Which operators carry a lower bound: 4 electrons in 6 orbitals of BeO at 1.50 Å

BeO, with its nuclei 1.50 Å apart along z. We keep 4 electrons in 6 localized RHF/cc-pVTZ orbitals, and freeze the other 8. Filled in the mean field: 1 = πx(Be–O), 2 = σ(Be–O). Empty: 3 = πx*(Be–O), 4 = πy*(Be–O), 5 = σ*(Be–O), 6 = sp(Be).

Let a_p and b_p remove an up and a down electron from orbital p, and E_pq = a_p†a_q + b_p†b_q. Then H = Σ h_pq E_pq + ½ Σ (pq|rs) (E_pq E_rs − δ_qr E_ps) is defined by these rounded integrals, with h_pq = h_qp and (pq|rs) = (qp|rs) = (rs|pq). Any others are set to zero. That can drop small repulsion integrals, apart from their mean field, which we add to h. With that and the rounding, this H is only a model of the active space. Energies are in millihartree.
h11 = −2116, h22 = −2767, h33 = −1264, h44 = −1306, h55 = −1401, h66 = −1053, h13 = 372, h25 = 420, h26 = 127, h56 = −129
(11|11) = 616, (11|22) = 606, (11|33) = 372, (11|44) = 350, (11|55) = 450, (11|66) = 246, (22|22) = 785, (22|33) = 397, (22|44) = 397, (22|55) = 534, (22|66) = 285, (33|33) = 364, (33|44) = 331, (33|55) = 348, (33|66) = 324, (44|44) = 364, (44|55) = 348, (44|66) = 324, (55|55) = 420, (55|66) = 272, (66|66) = 429
(12|12) = 80, (13|13) = 93, (14|14) = 8, (15|15) = 28, (16|16) = 4, (23|23) = 20, (24|24) = 20, (25|25) = 121, (26|26) = 11, (34|34) = 16, (35|35) = 40, (36|36) = 34, (45|45) = 40, (46|46) = 34, (56|56) = 4
(11|13) = −151, (11|25) = −132, (11|26) = −35, (11|56) = −2, (22|13) = −117, (22|25) = −167, (22|26) = −58, (22|56) = −3, (33|13) = −13, (33|25) = −17, (33|26) = −7, (33|56) = 7, (44|13) = −17, (44|25) = −17, (44|26) = −7, (44|56) = 7, (55|13) = −59, (55|25) = −80, (55|26) = −28, (55|56) = 2, (66|13) = 33, (66|25) = 20, (66|26) = 12
(12|15) = −11, (12|23) = −13, (12|35) = 39, (12|36) = 6, (13|25) = 81, (13|26) = 11, (13|56) = 3, (14|34) = 2, (15|23) = 21, (15|35) = 10, (15|36) = 10, (16|35) = 4, (16|36) = 8, (23|35) = 9, (23|36) = 13, (24|45) = 9, (24|46) = 13, (25|26) = 12, (26|56) = 2, (35|36) = 19, (45|46) = 19

E₀ is the lowest energy of this finite-basis H for 4 electrons with total spin 0. ⟨H⟩ is linear in the moments γ_pq = ⟨E_pq⟩ and Γ(pq|rs) = ⟨E_pq E_rs⟩ − δ_qr γ_ps, the spin-free one- and two-electron reduced density matrices (RDMs). As H is real, we can take the state to be real, with γ_pq = γ_qp and Γ(pq|rs) = Γ(rs|pq) = Γ(qp|sr). Minimizing ⟨H⟩ over all values of the moments that meet a chosen set of necessary conditions is a semidefinite program, and gives a lower bound (the variational 2-RDM method, or bootstrap).

Our operators are the excitations E_pq, the triplet excitations M_pq = √6 b_p†a_q, the singlet pairs S_pq = b_q a_p + b_p a_q, the triplet pairs T_pq = √6 a_q a_p, the hole pairs S† and T†, and c_p = √2 a_p and c†. The square roots only clear fractions. Averaging a state over all directions of its spin leaves γ and Γ unchanged, so we always do so, for trial states too. Then γ and Γ determine the averages of our operators' products. Normal ordering gives
⟨E_pq†E_rs⟩ = δ_pr γ_qs + Γ(qp|rs)
⟨M_pq†M_rs⟩ = 3δ_pr γ_qs − Γ(qp|rs) − 2Γ(qs|rp)
⟨S_pq†S_rs⟩ = Γ(pr|qs) + Γ(ps|qr)
⟨T_pq†T_rs⟩ = Γ(pr|qs) − Γ(ps|qr)

The N-representability conditions that we impose are:
- Sum rules, two for the number of electrons and one for the total spin: R = Σ γ_pp − 4, R_pq = Σ_r Γ(pq|rr) − 3γ_pq and V_pq = Σ_r Γ(pr|rq) are zero.
- Box bounds: 0 ≤ γ_pp ≤ 2, 0 ≤ Γ(pp|qq) ≤ 4, and any other γ is within ±1 and Γ within ±2.
- ⟨A†A⟩ ≥ 0 for each single operator A above.
- The square O†O has ⟨O†O⟩ ≥ 0 for every real combination O of the operators in a chosen basis, so that their moment matrix ⟨A†B⟩ is positive semidefinite. It has a block for each type of operator, and the constant 1 counts as type E. Complete blocks give the P (S, T), Q (S†, T†) and G (E, M) conditions.

This H is small enough to diagonalize, so we do that first. To make a trial state, we take the main kets of the exact lowest state, and optimize and round their amplitudes. This trial state, which we don't normalize, gives an upper bound. In its kets, pq creates the singlet pair a_p†b_q† + a_q†b_p†, and pp creates a_p†b_p†.
ψ = 200|11 22⟩ − 29|22 33⟩ + 15|13 22⟩ − 12|11 55⟩ − 8|13 25⟩ − 6|22 55⟩ + 5|12 35⟩ + 4|25 33⟩ − 3|13 26⟩ + 2|11 26⟩ − 2|11 33⟩ − 2|11 44⟩ − 2|11 56⟩ − 2|11 66⟩ + 2|26 33⟩ + 2|33 55⟩
Its energy is U ≈ −6139.517, and its correlation energy, counted from its first ket, is 39. The orbitals hold 1.93, 1.98, 0.07, 0.00, 0.02 and 0.00 electrons. By the gap we mean U minus the lower bound, and by a gain or loss a rise or fall of the lower bound. We also use E₀ to judge our progress and decide when to stop.

We start with all 157 operators in the basis. The bound is then −6140.704, and the gap is 1.187. Adding the T1 and T2 conditions as well, ⟨O†O + OO†⟩ ≥ 0 for every cubic O, would leave 0.398. The question is which of our operators the bound needs, if we let the gap grow to a limit of about 7.6. Choices are made before rounding, and ties or very near ties are broken arbitrarily. Gains, losses and computed bounds follow from the rounded gaps, so a very small gain or loss shows as zero. Moments, matrix entries, weights and other diagnostics are each rounded from unrounded values, so they can disagree in the last digits, or show as zero when small. Numbers are computed in floating point unless they are called proved. Proved bounds are rounded outwards, and the windows between them come from the printed numbers, as do percentages. By the minimizer we mean the optimal moments, taken near their analytic centre if they aren't unique.

Leaving aside the smallest blocks:
block | operators | gap without it | gap with no other block
E | 37 | 69.7 | 62.6
M | 36 | 2.203 | 264.9
S | 21 | 8.74 | 2229
S† | 21 | 2.921 | 2639
T | 15 | 2.075 | 6812
T† | 15 | 1.187 | 6976

The dual solution is a certificate: it writes ⟨H⟩ as the bound plus nonnegative terms, such as weighted squares. A term's slack is its value in ψ, so the slacks add up to the gap and show where the bound, or ψ, falls short. In a tight certificate, an operator's square can therefore have a large weight only if the operator nearly annihilates ψ. A certificate's split into squares isn't unique, so squares that we quote in different places can come from different splits.

These are some of the certificate's main squares:
weight | operator | slack
398 | E25 + 0.25 E13 + 0.22 E66 + 0.39 + … | 0.27
142 | E21 + 0.6 E53 + 0.15 E63 − 0.12 E35 + … | 0.16
104 | E26 + 0.31 E13 + 0.18 E66 + 0.22 + … | 0.05
78 | E13 + 0.37 E66 + 0.25 E56 + 0.48 + … | 0.19
76 | S55 + 0.23 S25 + 0.21 S33 − 0.2 S26 + … | 0.02
74 | S22† + 0.34 S11† − 0.18 S25† − 0.16 S13† + … | 0.06
72 | S35 − 0.16 S36 + 0.16 S15 + 0.09 S23 + … | 0.03
46 | M13 + 0.52 M25 + 0.41 M11 + 0.22 M26 + … | 0.05
Since E25 takes an electron from the nearly empty σ*(Be–O), it nearly annihilates ψ, and its square averages to only 0.030 there.
Since E21 puts an electron into the nearly full σ(Be–O), it nearly annihilates ψ, and its square averages to only 0.024 there.

Losses from leaving out sum rules instead: the R_pp → 0.000; the other R_pq → 0.000; the spin rules → 0.880; all but R → 1.90.

We first remove the whole of blocks T†, c and c†, which leaves a gap of 1.187. We then try removing each operator in turn, and drop E14, E34, E41, E43, E44, E46, E64, M12, M14, M34, M35, M41, M43, M44, M45, M46, M54, M64, M65, S14, S24, S34, S45, S46, S12†, S14†, S15†, S16†, S23†, S24†, S34†, S35†, S36†, S45†, S46†, T14, T24, T34, T45 and T46, which add little. That leaves a gap of 1.222. From here we remove one operator at a time. Removing an operator is like adding an infinite ε to its diagonal entry in the moment matrix. As ε grows, the bound falls at the rate Z, the operator's diagonal entry in the certificate's Gram matrix. But Z shrinks as other operators take over, at first over the range r = −Z/(dZ/dε). So Zr is a rough guide to the loss. It is usually too low, and far too low if the others can't take over fully. One extra solve gives Z and r for every operator, from the interior-point solver's Hessian on the central path at a barrier weight of gap/200. The first time, we try every removal by solving again. After that we try the four with the least Zr, five at random, and those that lost least when last tried. We take the one that loses least, and the tables show it with a random sample of the others that we tried.

Next we remove these, with the gap after each: M32 → 1.228; M55 → 1.235; M63 → 1.242; M24 → 1.251; M42 → 1.251; M21 → 1.261; E61 → 1.275.

With 83 operators left, the gap is 1.275. We try 12 removals, and show 5.
operator | Z | r | Zr | loss
E11 | 38 | 0.017 | 0.65 | 104.5
E45 | 1.0 | 0.015 | 0.015 | 0.029
M53 | 0.31 | 0.071 | 0.022 | 0.024
M66 | 4.0 | 0.013 | 0.052 | 0.049
S16 | 5.4 | 0.019 | 0.10 | 0.020
We remove S16, which takes a singlet pair from πx(Be–O) and sp(Be).
The new minimizer has Γ(13|66) = −0.0039 (−0.0011 in ψ; coefficient 66 in ⟨H⟩, counting every term with this moment) and Γ(16|63) = −0.0017 (0.0006 in ψ; coefficient 16 in ⟨H⟩). For A = S36, B = S16 and C = S12,
⟨A†A⟩ = Γ(33|66) + Γ(36|63) = 0.00167
⟨A†B⟩ = Γ(13|66) + Γ(16|63) = −0.0056, ⟨B†B⟩ = Γ(11|66) + Γ(16|61) = 0.016
⟨A†C⟩ = Γ(13|26) + Γ(16|23) = −0.037, ⟨B†C⟩ = Γ(11|26) + Γ(12|61) = 0.019, ⟨C†C⟩ = Γ(11|22) + Γ(12|21) = 1.92
So O = A + 0.3B + 0.02C has ⟨O†O⟩ = −0.00073, against 0.00025 in ψ.

Next we remove these, with the gap after each: E45 → 1.323; E54 → 1.326.

With 80 operators left, the gap is 1.326. We try 13 removals, and show 9.
operator | Z | r | Zr | loss
E32 | 0.020 | 1.5 | 0.030 | 0.031
E33 | 4.7 | 0.0048 | 0.023 | 0.264
E65 | 3.2 | 0.023 | 0.074 | 0.148
M16 | 52 | 0.023 | 1.2 | 0.337
M56 | 0.92 | 0.070 | 0.064 | 0.059
M61 | 0.0080 | 3.2 | 0.026 | 0.042
M62 | 0.0063 | 4.2 | 0.026 | 0.044
S25† | 3.3 | 0.019 | 0.063 | 0.078
T35 | 8.6 | 0.0028 | 0.024 | 0.137
We remove E32, which moves an electron from σ(Be–O) to πx*(Be–O).

Next we remove these, with the gap after each: S26† → 1.389; M53 → 1.429; M61 → 1.467; M62 → 1.521; M33 → 1.573; M23 → 1.635; M51 → 1.635.

With 72 operators left, the gap is 1.635. We try 12 removals, and show 8.
operator | Z | r | Zr | loss
E24 | 92 | 0.0022 | 0.20 | 0.067
E33 | 5.6 | 0.0033 | 0.018 | 0.278
E42 | 0.048 | 1.2 | 0.058 | 0.067
M66 | 2.5 | 0.071 | 0.18 | 0.207
S13 | 6.1 | 0.032 | 0.20 | 3.24
S33 | 19 | 0.018 | 0.34 | 32.2
T23 | 0.95 | 0.051 | 0.048 | 0.106
T56 | 10 | 0.0021 | 0.021 | 0.073
We remove E24, which moves an electron from πy*(Be–O) to σ(Be–O).
The new minimizer has Γ(24|42) = −0.0011 (0.0000 in ψ; coefficient 20 in ⟨H⟩), Γ(24|24) = −0.044 (−0.019 in ψ; coefficient 20 in ⟨H⟩), γ22 = 1.98 and γ44 = 0.0011. For O = E24 + 0.02 E42,
⟨O†O⟩ = [γ44 + Γ(24|42)] + 0.0004[γ22 + Γ(24|42)] + 0.04Γ(24|24) = 0.00000 + 0.00079 − 0.00176 = −0.00097, against 0.00022 in ψ.

Next we remove these, with the gap after each: E42 → 1.702; M56 → 1.767.

With 69 operators left, the gap is 1.767. We try 11 removals, and show 6.
operator | Z | r | Zr | loss
E33 | 6.4 | 0.0046 | 0.029 | 0.358
E36 | 4.0 | 0.086 | 0.34 | 0.562
E66 | 12 | 0.0045 | 0.054 | 0.870
S13† | 4.3 | 0.028 | 0.12 | 0.669
T23 | 0.82 | 0.056 | 0.046 | 0.099
T56 | 12 | 0.0021 | 0.025 | 0.053
We remove T56, which takes a triplet pair from σ*(Be–O) and sp(Be).
The new minimizer has Γ(16|35) = 0.006 (0.000 in ψ; coefficient 8 in ⟨H⟩), Γ(15|36) = −0.006 (0.000 in ψ; coefficient 20 in ⟨H⟩), Γ(11|33) = 0.022, Γ(13|31) = 0.020, Γ(55|66) = 0.001 and Γ(56|65) = 0.000. For O = T13 + T56,
⟨O†O⟩ = [Γ(11|33) − Γ(13|31)] + [Γ(55|66) − Γ(56|65)] + 2[Γ(15|36) − Γ(16|35)] = 0.002 + 0.001 − 0.024 = −0.021, against 0.0041 in ψ.

Next we remove S56†, which leaves a gap of 1.904.

With 67 operators left, the gap is 1.904. We try 11 removals, and show 6.
operator | Z | r | Zr | loss
E33 | 6.1 | 0.0051 | 0.031 | 0.330
E51 | 0.27 | 1.6 | 0.43 | 0.852
M15 | 0.88 | 0.058 | 0.051 | 0.147
M31 | 0.49 | 2.4 | 1.2 | 1.54
S23 | 1.1 | 0.066 | 0.073 | 0.095
T23 | 0.95 | 0.056 | 0.053 | 0.131
We remove S23, which takes a singlet pair from σ(Be–O) and πx*(Be–O).
The new minimizer has Γ(26|33) = −0.017 (−0.010 in ψ; coefficient −14 in ⟨H⟩) and Γ(23|36) = −0.001 (0.005 in ψ; coefficient 26 in ⟨H⟩). For A = S36 and B = S23,
⟨A†A⟩ = Γ(33|66) + Γ(36|63) = 0.0024
⟨A†B⟩ = Γ(23|36) + Γ(26|33) = −0.0176, ⟨B†B⟩ = Γ(22|33) + Γ(23|32) = 0.057
So O = A + 0.3B has ⟨O†O⟩ = −0.0030, against 0.0024 in ψ.

Next we remove these, with the gap after each: M15 → 2.116; S66† → 2.244.

With 64 operators left, the gap is 2.244. We try 12 removals, and show 8.
operator | Z | r | Zr | loss
E12 | 0.73 | 0.16 | 0.12 | 0.203
E31 | 8.2 | 2.7 | 22 | 32.5
E33 | 5.8 | 0.0047 | 0.027 | 0.191
S13 | 6.0 | 0.031 | 0.19 | 4.78
S15 | 12 | 0.063 | 0.76 | 0.78
S33† | 0.21 | 2.2 | 0.46 | 1.53
T23 | 0.89 | 0.062 | 0.055 | 0.132
T36 | 98 | 0.014 | 1.4 | 0.500
We remove T23, which takes a triplet pair from σ(Be–O) and πx*(Be–O).
The new minimizer has Γ(26|33) = −0.018 (−0.010 in ψ; coefficient −14 in ⟨H⟩) and Γ(23|36) = 0.010 (0.005 in ψ; coefficient 26 in ⟨H⟩). For A = T36, B = T15 and C = T23,
⟨A†A⟩ = Γ(33|66) − Γ(36|63) = 0.0018
⟨A†B⟩ = Γ(13|56) − Γ(16|53) = −0.004, ⟨B†B⟩ = Γ(11|55) − Γ(15|51) = 0.053
⟨A†C⟩ = Γ(23|36) − Γ(26|33) = 0.029, ⟨B†C⟩ = Γ(12|53) − Γ(13|52) = −0.083, ⟨C†C⟩ = Γ(22|33) − Γ(23|32) = 0.195
So O = A − 0.3B − 0.3C has ⟨O†O⟩ = −0.0058, against 0.0017 in ψ.

With 63 operators left, the gap is 2.376. We try 10 removals, and show 6.
operator | Z | r | Zr | loss
E25 | 358 | 0.17 | 61 | 133.2
E33 | 5.8 | 0.0053 | 0.031 | 0.078
E35 | 2.5 | 0.027 | 0.068 | 0.159
E65 | 11 | 0.023 | 0.25 | 0.64
M13 | 31 | 0.046 | 1.4 | 2.05
S25† | 7.2 | 0.028 | 0.20 | 0.187
We remove E33, which counts the electrons in πx*(Be–O).

Next we remove E35, which leaves a gap of 2.603.

With 61 operators left, the gap is 2.603. We try 12 removals, and show 6.
operator | Z | r | Zr | loss
E12 | 0.62 | 0.20 | 0.12 | 0.149
E56 | 6.0 | 0.032 | 0.19 | 0.52
M26 | 22 | 0.0075 | 0.17 | 3.30
S12 | 1.0 | 1.4 | 1.4 | 1.88
S25† | 6.4 | 0.028 | 0.18 | 0.139
S44† | 0.064 | 3.5 | 0.22 | 0.249
We remove S25†, which puts a singlet pair into σ(Be–O) and σ*(Be–O).

With 60 operators left, the gap is 2.742. We try 12 removals, and show 6.
operator | Z | r | Zr | loss
E12 | 0.62 | 0.22 | 0.14 | 0.153
E63 | 4.6 | 0.11 | 0.51 | 0.77
S13 | 5.4 | 0.014 | 0.076 | 11.78
S66 | 33 | 0.026 | 0.86 | 82.5
S44† | 0.066 | 3.6 | 0.24 | 0.26
T13 | 49 | 0.0033 | 0.16 | 1.00
We remove E12, which moves an electron from σ(Be–O) to πx(Be–O). That makes E11 matter more: its loss rises from 254.2 to 338.
The new minimizer has γ56 = 0.031 (0.005 in ψ; coefficient −258 in ⟨H⟩) and Γ(15|61) = 0.006 (−0.004 in ψ; coefficient 0 in ⟨H⟩). For A = E15, B = E16, C = E12 and D = E51,
⟨A†A⟩ = γ55 + Γ(15|51) = 0.01726
⟨A†B⟩ = γ56 + Γ(15|61) = 0.03723, ⟨B†B⟩ = γ66 + Γ(16|61) = 0.0994
⟨A†C⟩ = γ25 + Γ(12|51) = −0.0180, ⟨B†C⟩ = γ26 + Γ(12|61) = −0.0014, ⟨C†C⟩ = γ22 + Γ(12|21) = 0.131
⟨A†D⟩ = Γ(15|15) = −0.0632, ⟨B†D⟩ = Γ(15|16) = −0.014, ⟨C†D⟩ = Γ(12|15) = 0.004, ⟨D†D⟩ = γ11 + Γ(15|51) = 1.85
So O = A − 0.4B + 0.13C + 0.03D has ⟨O†O⟩ = −0.00070, against 0.00062 in ψ.

Next we remove these, with the gap after each: S44† → 3.16; T12 → 3.64; M22 → 4.05.

With 56 operators left, the gap is 4.05. We try 14 removals, and show 6.
operator | Z | r | Zr | loss
E21 | 141 | 0.10 | 14 | 68.0
E55 | 67 | 0.037 | 2.5 | 13.87
M26 | 22 | 0.024 | 0.53 | 52.6
M66 | 2.0 | 0.25 | 0.50 | 0.60
S13† | 3.9 | 0.060 | 0.23 | 4.56
T36 | 28 | 0.0058 | 0.16 | 1.25
We remove M66, which flips the spin in sp(Be).
The new minimizer has γ13 = 0.05 (0.12 in ψ; coefficient 744 in ⟨H⟩) and γ11 = 1.77 (1.93 in ψ). For A = M13, B = M11, C = M66 and D = M31,
⟨A†A⟩ = 3γ33 − 2Γ(11|33) − Γ(13|31) = 0.165
⟨A†B⟩ = 3γ13 − 3Γ(11|13) = −0.218, ⟨B†B⟩ = 3γ11 − 3Γ(11|11) = 0.450
⟨A†C⟩ = −Γ(13|66) − 2Γ(16|63) = 0.086, ⟨B†C⟩ = −Γ(11|66) − 2Γ(16|61) = −0.359, ⟨C†C⟩ = 3γ66 − 3Γ(66|66) = 0.394
⟨A†D⟩ = −3Γ(13|13) = 0.70, ⟨B†D⟩ = −3Γ(11|13) = −0.38, ⟨C†D⟩ = −Γ(13|66) − 2Γ(16|63) = 0.09, ⟨D†D⟩ = 3γ11 − 2Γ(11|33) − Γ(13|31) = 5.27
So O = A + 0.7B + 0.5C − 0.1D has ⟨O†O⟩ = −0.030, against 0.011 in ψ.

With 55 operators left, the gap is 4.65. We try 12 removals, and show 6.
operator | Z | r | Zr | loss
E16 | 12 | 0.56 | 6.7 | 9.64
E65 | 7.9 | 0.040 | 0.32 | 0.83
M16 | 33 | 0.047 | 1.6 | 0.60
M36 | 2.1 | 0.40 | 0.84 | 0.60
S33† | 0.41 | 2.9 | 1.2 | 3.30
T13 | 41 | 0.0089 | 0.36 | 1.16
We remove M16, which moves an electron from sp(Be) to πx(Be–O) and flips its spin.
The new minimizer has Γ(11|66) = 0.176 (0.00 in ψ), Γ(16|61) = 0.153 (0.00 in ψ; coefficient 4 in ⟨H⟩), γ66 = 0.171, Γ(13|66) = −0.053, Γ(16|63) = −0.045, Γ(33|66) = 0.01 and Γ(36|63) = 0.00. For O = M16 − 0.3 M36,
⟨O†O⟩ = [3γ66 − 2Γ(11|66) − Γ(16|61)] + 0.09[3γ66 − 2Γ(33|66) − Γ(36|63)] + 0.6[2Γ(13|66) + Γ(16|63)] = 0.008 + 0.044 − 0.091 = −0.039, against 0.0011 in ψ.

Next we remove M36, which leaves a gap of 5.25.

With 53 operators left, the gap is 5.25. We try 12 removals, and show 9.
operator | Z | r | Zr | loss
1 | 954 | 0.10 | 95 | 1033
E51 | 0.35 | 1.6 | 0.56 | 1.05
E56 | 4.2 | 0.20 | 0.84 | 1.53
E62 | 0.27 | 2.2 | 0.59 | 1.16
E63 | 5.9 | 0.15 | 0.89 | 1.14
S44 | 67 | 0.086 | 5.8 | 407
S22† | 36 | 0.087 | 3.1 | 142.7
S55† | 0.24 | 2.3 | 0.55 | 1.20
T35 | 7.0 | 0.0081 | 0.057 | 1.22
We remove E51, which moves an electron from πx(Be–O) to σ*(Be–O).
The new minimizer has γ56 = 0.07 (0.00 in ψ; coefficient −258 in ⟨H⟩) and Γ(15|61) = 0.03 (0.00 in ψ; coefficient 0 in ⟨H⟩). For A = E15, B = E16, C = E21 and D = E51,
⟨A†A⟩ = γ55 + Γ(15|51) = 0.0395
⟨A†B⟩ = γ56 + Γ(15|61) = 0.1091, ⟨B†B⟩ = γ66 + Γ(16|61) = 0.311
⟨A†C⟩ = Γ(12|15) = 0.0119, ⟨B†C⟩ = Γ(12|16) = 0.016, ⟨C†C⟩ = γ11 + Γ(12|21) = 0.035
⟨A†D⟩ = Γ(15|15) = −0.098, ⟨B†D⟩ = Γ(15|16) = −0.03, ⟨C†D⟩ = Γ(12|51) = 0.08, ⟨D†D⟩ = γ11 + Γ(15|51) = 1.72
So O = A − 0.3B − 0.3C + 0.07D has ⟨O†O⟩ = −0.0065, against 0.0058 in ψ.

Next we remove E63, which leaves a gap of 7.32.

With 51 operators left, the gap is 7.32. We try 10 removals, and show 6.
operator | Z | r | Zr | loss
E22 | 110 | 0.85 | 94 | 791
E65 | 28 | 0.070 | 2.0 | 6.97
S13 | 14 | 0.034 | 0.48 | 90.5
T25 | 16 | 0.043 | 0.69 | 1.53
T26 | 2.3 | 0.21 | 0.48 | 1.02
T35 | 17 | 0.012 | 0.20 | 0.27
We remove T35, which takes a triplet pair from πx*(Be–O) and σ*(Be–O).
The new minimizer has Γ(16|61) = 0.17 (0.00 in ψ; coefficient 4 in ⟨H⟩) and Γ(11|56) = 0.09 (0.01 in ψ; coefficient −4 in ⟨H⟩). For A = T35, B = T16 and C = T15,
⟨A†A⟩ = Γ(33|55) − Γ(35|53) = 0
⟨A†B⟩ = Γ(13|65) − Γ(15|63) = 0.007, ⟨B†B⟩ = Γ(11|66) − Γ(16|61) = 0.03
⟨A†C⟩ = Γ(13|55) − Γ(15|53) = −0.030, ⟨B†C⟩ = Γ(11|56) − Γ(15|61) = 0.041, ⟨C†C⟩ = Γ(11|55) − Γ(15|51) = 0.06
So O = A − 0.7B + 0.6C has ⟨O†O⟩ = −0.044, against 0.018 in ψ.

Every removal that we try now would take the gap past our limit, so we stop. A check of all the removals shows that the cheapest, of T26, would raise it to 8.59. We end with these 50 operators, for which the bound is −6147.11 and the gap is 7.59:
Block E: 1, E11, E13, E15, E16, E21, E22, E23, E25, E26, E31, E36, E52, E53, E55, E56, E62, E65, E66
Block M: M11, M13, M25, M26, M31, M52
Block S: all but S14, S16, S23, S24, S34, S45 and S46
Block S†: S11†, S13†, S22†, S33†, S55†
Block T: T13, T15, T16, T25, T26, T36

Losses don't add. Two operators that can stand in for each other lose more together than the sum, and two that need each other lose less. We try a random 40 of the 744 pairs that share an orbital or a block. These are the three that lose most relative to the sum, the two that lose least, and three more at random:
A | B | without A | without B | without both
1 | E11 | 1084 | 534 | 1398
E13 | T13 | 147.6 | 1.55 | 149.5
E16 | M26 | 39.5 | 76.4 | 112.0
E36 | S33 | 41.1 | 207.6 | 373
E55 | S56 | 213.0 | 118.8 | 509
M25 | S15 | 24.4 | 40.4 | 101.3
M31 | T15 | 2.84 | 8.47 | 13.10
S13 | S56 | 90.4 | 118.8 | 167.5

The sum-of-squares certificate for the conditions that we chose, rounded to rational numbers and verified in exact arithmetic, proves E₀ ≥ −6147.11. These are some of its main squares:
weight | operator | slack
331 | E25 − 0.45 E22 − 0.34 E55 + 1.43 + … | 0.7
157 | E21 + 0.53 E53 + 0.12 E36 − 0.1 E15 + … | 0.9
89 | E13 − 0.48 E65 + 0.46 E66 + 0.95 + … | 0.9
61 | M25 + 0.36 M13 + 0.19 M11 − 0.08 M31 + … | 0.2
50 | S11† − 0.56 S13† + 0.39 S22† + 0.1 S33† + … | 0.2
39 | S55 + 0.79 S25 − 0.33 S26 + 0.25 S33 + … | 0.7
The sum E22 + E55 counts the electrons in σ(Be–O) and σ*(Be–O) together, and that number fluctuates much less than its parts: its variance is 0.0060 in ψ, against 0.030 for E22 alone.
To see why M13 and M31 go together, note that M13|22 33⟩ = −M31|11 22⟩. These kets have amplitudes −29 and 200 in ψ, so they cancel in M13 − 0.14 M31. Its square averages to 0.010 in ψ, against 0.13 for M13 alone.
Note that S11†|22 33⟩ = S33†|11 22⟩. These kets have amplitudes −29 and 200 in ψ, so they cancel in S11† + 0.14 S33†. Its square averages to 0.0077 in ψ, against 0.088 for S11† alone.

With the trial state, we have proved −6147.11 ≤ E₀ ≤ −6139.51, a window of 7.60, or 19% of ψ's correlation energy. Our earlier diagonalization gave E₀ ≈ −6139.90, so the lower bound is off by 7.21 and the upper by 0.39.